Casimir bounds for Ni₁₀ as a 10-site fragment of the face-centred cubic lattice

All 10 sites are Ni²⁺ (s = 1). H = Σ J Sᵢ·Sⱼ over 16 bonds (model values, cm⁻¹):
J = 10 on 1–3, 1–4, 1–5, 2–4, 2–8, 3–5, 3–7, 3–9, 4–5, 4–8, 6–7, 6–8, 6–10, 7–9, 7–10, 8–10
Bound E₀, the lowest of its 59,049 energies, by splitting H into solvable pieces.

Bounds are rounded outwards (lower ones down, upper ones up). Gaps, the slack and its shares come from the printed numbers.

If H is a sum of pieces, E₀ is at least the sum of their lowest eigenvalues. S(A) sums the spins on the sites A, so S(A)² = Σ s(s+1) + 2Σ Sᵢ·Sⱼ. Two such spins of sizes a and b, coupled to c (written a ⊗ b → c), have S(A)·S(B) = [c(c+1) − a(a+1) − b(b+1)]/2. Images are under the 16 symmetries generated by (6 10), (2 9)(3 4)(7 8), (1 5) and (1 6)(3 7)(4 8)(5 10).

Minimizing each bond, E₀ ≥ −16×10×1×(1 + 1) = −320. That would need S₃·S(1,5,7,9) = −4×2 = −8, below its minimum −5.

A star is a site with some of its neighbours. A linear program shares the couplings among stars:
  5 S₃·S(1,5,7,9) ≥ −5×1×(4 + 1) = −25; likewise S₄·S(1,2,5,8), S₇·S(3,6,9,10) and S₈·S(2,4,6,10)
  5 S₁·S(3,4,5) ≥ −5×1×(3 + 1) = −20; likewise S₅·S(1,3,4), S₆·S(7,8,10) and S₁₀·S(6,7,8)
  5 S₂·S(4,8) ≥ −5×1×(2 + 1) = −15; likewise S₉·S(3,7)
Pairs in several pieces get their full J: 2×5 = 10 on 1–3, 1–5, 2–4, 3–7 (and pairs equivalent by symmetry). So E₀ ≥ −4×25 − 4×20 − 2×15 = −210. No weights do better: ⟨Sᵢ·Sⱼ⟩ = −1 on 1–3, 1–4, 3–5, 4–5, 6–7, 6–8, 7–10, 8–10; −2 on 1–5, 6–10; −1.5 on 2–4, 2–8, 3–7, 3–9, 4–8, 7–9 obeys all such inequalities at this energy. But it makes S(2,4,8)² = 6 + 2×(−3×1.5) = −3, below its minimum 0.

Adding triangles:
  2.5 S(1,3,5)² ≥ 0; likewise S(1,4,5)², S(6,7,10)² and S(6,8,10)²
  5 S(2,4,8)² ≥ 0; likewise S(3,7,9)²
  5 S₃·S(1,5) ≥ −5×1×(2 + 1) = −15; likewise S₄·S(1,5), S₇·S(6,10) and S₈·S(6,10)
Pairs in several pieces get their full J: 2×5 = 10 on 1–3, 1–5 (and pairs equivalent by symmetry). Subtract the squares' s(s+1) terms, 60×2 = 120. So E₀ ≥ −4×15 − 120 = −180. Bicliques such as S(1,5)·S(3,4) gain nothing.

S(A)², S(B)² and S(A)·S(B) commute, so mixed pieces are solvable too, bonded or not:
  −0.35 S(1,5)·S(6,7,8,10) + 0.35 S(6,7,8,10)² is least at 2 ⊗ 1 → 3: −0.35×2 + 0.35×2 = 0 [2 images]
  −1.05 S₂·S(1,5,6,10) + 0.175 S(1,5,6,10)² is least at 1 ⊗ 3 → 4: −1.05×3 + 0.175×12 = −1.05 [2 images]
  5 S₃·S(1,5,7,9) + 0.8 S(1,5,7,9)² is least at 1 ⊗ 3 → 2: 5×(−4) + 0.8×12 = −10.4 [4 images]
  −1.25 S(1,5)·S(2,8) + 0.2 S(1,5)² + 0.65 S(2,8)² is least at 2 ⊗ 1 → 3: −1.25×2 + 0.2×6 + 0.65×2 = 0 [4 images]
  2.2 S(1,5)·S(3,4) + 1.6 S(1,5)² − 0.35 S(3,4)² is least at 2 ⊗ 2 → 0: 2.2×(−6) + 1.6×6 − 0.35×6 = −5.7 [2 images]
  2.1 S₃·S(1,5,9) + 0.35 S(1,5,9)² is least at 1 ⊗ 3 → 2: 2.1×(−4) + 0.35×12 = −4.2 [4 images]
Pairs in several pieces get their full J: 1.6 + 0.7 − 1.05 − 1.25 = 0 on 1–2; 5 + 2.2 + 2.1 + 0.7 = 10 on 1–3; 3.2 + 2×1.6 + 3×0.7 + 2×0.4 + 2×0.35 = 10 on 1–5; 2×0.35 − 2×0.35 = 0 on 1–6; 1.6 − 0.35 − 1.25 = 0 on 1–7; 5 + 2.1 + 1.6 + 1.3 = 10 on 2–4; 0.7 − 0.7 = 0 on 3–4; 2×5 = 10 on 3–7 (and pairs equivalent by symmetry). Subtract the squares' s(s+1) terms, 33×2 = 66. So E₀ ≥ −2×1.05 − 4×10.4 − 2×5.7 − 4×4.2 − 66 = −137.9.

Any state's mean energy bounds E₀ from above. A collinear state with 3, 4, 7, 8 down frustrates 1–5, 3–7, 4–8, 6–10 and gives −12×10 + 4×10 = −80. In a coupled state Sᵢ acts as gᵢS(A) (projection theorem), with g = 1 at first. Joining A to B adds the energy K times the product S(A)·S(B), where K = Σ J gᵢgⱼ over the bonds between them:
  Align S(1,5) to 2: g = 1/2, inner bonds 10×1 = 10.
  Align S(3,4) to 2: g = 1/2.
  Align S(6,9,10) to 3: g = 1/3, inner bonds 10×1 = 10.
  S(6,9,10) with S₇, 3 ⊗ 1 → 2: product (6 − 12 − 2)/2 = −4, K = 3×10×(1/3) = 10, energy −40; g scales by (12 − 4)/6 = 4/3 and −1/3.
  S₂ with S(6,7,9,10), 1 ⊗ 2 → 3: product (12 − 2 − 6)/2 = 2, K = 0, energy 0; g scales by (2 + 2)/12 = 1/3 and 2/3.
  S(1,5) with S(3,4), 2 ⊗ 2 → 0: product (0 − 6 − 6)/2 = −6, K = 4×10×(1/2)×(1/2) = 10, energy −60.
  S(2,6,7,9,10) with S₈, 3 ⊗ 1 → 2: product (6 − 12 − 2)/2 = −4, K = 10×(1/3) + 2×10×(8/27) = 250/27, energy −1000/27.
So E₀ ≤ 2×10 − 40 − 60 − 1000/27 = −3160/27, with S = 2 carried by S(2,6…10).

method | certified E₀ | relative gap to −127.55
16 bonds | ≥ −320.00 | 151%
+ 62 stars | ≥ −210.00 | 65%
+ 6 triangles | ≥ −180.00 | 41%
+ 2 bicliques | ≥ −180.00 | 41%
18 pieces as above | ≥ −137.90 | 8.1%
best mixed pieces found (0.2 s) | ≥ −136.95 | 7.4%
SDP, ⟨O†O⟩ ≥ 0 for O linear in the spins (11 moments, <0.1 s) | ≥ −180.01 | 41%
SDP, O quadratic (164 moments, 0.2 s) | ≥ −131.88 | 3.4%
collinear | ≤ −80.00 | 37%
coupled | ≤ −117.03 | 8.2%
matrix-product state (37 multiplets kept, S = 2, 2 s) | ≤ −127.55 | 0

Uncertified ⟨Sᵢ·Sⱼ⟩, averaged over images, in the matrix-product state (coupled state in brackets): −1.373 (−1.380) on 1–3, 1.000 (1.000) on 1–5, −0.850 (−0.667) on 2–4, −0.184 (0.000) on 3–7. The last split's slack, −127.55 + 137.9 = 10.35, divides among its pieces by how far their means in that state (from unrounded correlations) exceed their minima:
piece | mean | minimum | share with images
−1.25 S(1,5)·S(2,8) + 0.2 S(1,5)² + 0.65 S(2,8)² | 0.82 | 0 | 32%
2.2 S(1,5)·S(3,4) + 1.6 S(1,5)² − 0.35 S(3,4)² | −4.53 | −5.7 | 23%
5 S₃·S(1,5,7,9) + 0.8 S(1,5,7,9)² | −9.87 | −10.4 | 20%
2.1 S₃·S(1,5,9) + 0.35 S(1,5,9)² | −3.90 | −4.2 | 12%
−1.05 S₂·S(1,5,6,10) + 0.175 S(1,5,6,10)² | −0.65 | −1.05 | 8%
−0.35 S(1,5)·S(6,7,8,10) + 0.35 S(6,7,8,10)² | 0.31 | 0 | 6%
Rounding makes the shares total 101%.